Ground-state phase diagram of the Ising model on the tetragonal lattice of chains

The infinite tetragonal lattice of chains consists of the integer points (x, y, z), with metric R² = 3x² + 3y² + z². Each site has a spin σ = ±1, and H = Σ J σᵢσⱼ, counting each pair once, with couplings labelled by symmetry class.

class | R² | example | pairs per site
1 | 1 | (0,0,0) to (0,0,1) | 1
2 | 3 | (0,0,0) to (1,0,0) | 2
3′ | 4 | (0,0,0) to (0,0,2), Δz = ±2 | 1
5′ | 7 | (0,0,0) to (1,1,1), Δz = ±1 | 4

Bound the ground-state energy per site, E₀, for all real J₁, J₂, J₃′ and J₅′.

With spatial averages C = ⟨σᵢσⱼ⟩, the energy per site is E = J₁C₁ + 2J₂C₂ + J₃′C₃′ + 4J₅′C₅′. An inequality that holds in every state of a small cluster can be averaged over all the cluster's symmetry images. That makes it a linear constraint on these moments in any configuration, periodic or not. Below, a, b, c, … are the values on a cluster's sites, in order, and brackets give the classes of their pairs.

On the straight row a (0,0,0), b (0,0,1), c (0,0,2) [ab, bc in class 1; ac in 3′], ⟨(a−b+c)²⟩ = 3 − 4C₁ + 2C₃′ ≥ 1, as the sum is odd, so L₁ = 1 − 2C₁ + C₃′ ≥ 0.
On the triangle a (0,0,0), b (1,1,1), c (0,0,2) [ac in 3′; ab, bc in 5′], (a−b+c)² ≥ 1 gives L₂ = 1 + C₃′ − 2C₅′ ≥ 0.
On the sites of L₂, (a+b+c)² ≥ 1 gives L₃ = 1 + C₃′ + 2C₅′ ≥ 0.
On the sites of L₁, (a+b+c)² ≥ 1 gives L₄ = 1 + 2C₁ + C₃′ ≥ 0.
On the tetrahedron a (0,0,1), b (0,0,0), c (1,0,0), d (1,1,0) [ab in 1; bc, cd in 2; da in 5′], one of a = b, b = c, c = d, d ≠ a must fail. Their failure rates obey (1 − C₁)/2 + 2(1 − C₂)/2 + (1 + C₅′)/2 ≥ 1, or L₅ = 2 − C₁ − 2C₂ + C₅′ ≥ 0.
On the tetrahedron a (0,0,1), b (0,0,0), c (0,1,0), d (1,0,1) [ab in 1; bc, da in 2; cd in 5′], one of a = b, b ≠ c, c ≠ d, d ≠ a must fail. Their failure rates obey (1 − C₁)/2 + 2(1 + C₂)/2 + (1 + C₅′)/2 ≥ 1, or L₆ = 2 − C₁ + 2C₂ + C₅′ ≥ 0.
On the tetrahedron a (0,0,0), b (0,1,0), c (1,0,1), d (0,0,1) [da in 1; ab, cd in 2; bc in 5′], one of a = b, b = c, c = d, d ≠ a must fail. Their failure rates obey 2(1 − C₂)/2 + (1 − C₅′)/2 + (1 + C₁)/2 ≥ 1, or L₇ = 2 + C₁ − 2C₂ − C₅′ ≥ 0.
On the tetrahedron a (0,0,1), b (1,1,0), c (1,0,0), d (0,0,0) [da in 1; bc, cd in 2; ab in 5′], one of a = b, b ≠ c, c ≠ d, d ≠ a must fail. Their failure rates obey (1 − C₅′)/2 + 2(1 + C₂)/2 + (1 + C₁)/2 ≥ 1, or L₈ = 2 + C₁ + 2C₂ − C₅′ ≥ 0.

These, with the obvious 1 − C₃′ ≥ 0, enclose a polytope with 8 vertices. As E is linear, its least value at a vertex bounds E₀ from below.

vertex | k with Lₖ = 0 | C₁ | C₂ | C₃′ | C₅′ | E
I | 1, 2, 5, 7 | 1 | 1 | 1 | 1 | J₁ + 2J₂ + J₃′ + 4J₅′
II | 1, 3, 5, 6 | 1 | 0 | 1 | −1 | J₁ + J₃′ − 4J₅′
III | 1, 2, 6, 8 | 1 | −1 | 1 | 1 | J₁ − 2J₂ + J₃′ + 4J₅′
IV | 3, 4, 5, 7 | −1 | 1 | 1 | −1 | 2J₂ + J₃′ − J₁ − 4J₅′
V | 2, 4, 7, 8 | −1 | 0 | 1 | 1 | J₃′ + 4J₅′ − J₁
VI | 3, 4, 6, 8 | −1 | −1 | 1 | −1 | J₃′ − J₁ − 2J₂ − 4J₅′
VII | 1, 2, 3, 4, 5, 7 | 0 | 1 | −1 | 0 | 2J₂ − J₃′
VIII | 1, 2, 3, 4, 6, 8 | 0 | −1 | −1 | 0 | −2J₂ − J₃′

Periodic structures realize these:
I: σ = +1 everywhere.
II: σ = −1 only where y ≡ 0 mod 2 (2-site cell).
III: σ = −1 only where x + y ≡ 0 mod 2 (2-site cell).
IV: σ = −1 only where z ≡ 0 mod 2 (2-site cell).
V: σ = −1 only where y + z ≡ 0 mod 2 (2-site cell).
VI: σ = −1 only where x + y + z ≡ 0 mod 2 (2-site cell).
VII: σ = −1 only where z ≡ 0, 1 mod 4 (4-site cell).
VIII: σ = −1 only where 2x + 2y + z ≡ 0, 1 mod 4 (4-site cell).

As all 8 are realized, the bound is always exact. A realized vertex is a ground state wherever no adjacent vertex (in brackets) is lower, for example:
VI: J₁ + J₂ ≥ 0 (II), J₁ + 4J₅′ ≥ 0 (III), J₂ ≥ 0 (IV), J₂ + 4J₅′ ≥ 0 (V), J₁ + 4J₅′ ≥ 2J₃′ (VIII).
VII: J₁ + 2J₃′ + 4J₅′ ≥ 0 (I), J₁ + 2J₃′ ≥ 2J₂ + 4J₅′ (II), 2J₃′ ≥ J₁ + 4J₅′ (IV), 2J₃′ + 4J₅′ ≥ J₁ + 2J₂ (V), J₂ ≤ 0 (VIII).
VIII: J₁ + 2J₂ + 2J₃′ ≥ 4J₅′ (II), J₁ + 2J₃′ + 4J₅′ ≥ 0 (III), 2J₂ + 2J₃′ + 4J₅′ ≥ J₁ (V), 2J₃′ ≥ J₁ + 4J₅′ (VI), J₂ ≥ 0 (VII).

The last table starts from the box in which each moment has its own range, and admits the Lₖ by cluster size. It counts the region's vertices and those that a structure realizes. The searches whose results were kept took 0.7 s.

inequalities | vertices | realized | relative volume
none | 16 | 4 | 4.00
up to 3 sites | 10 | 6 | 1.33
up to 4 sites | 8 | 8 | 1.00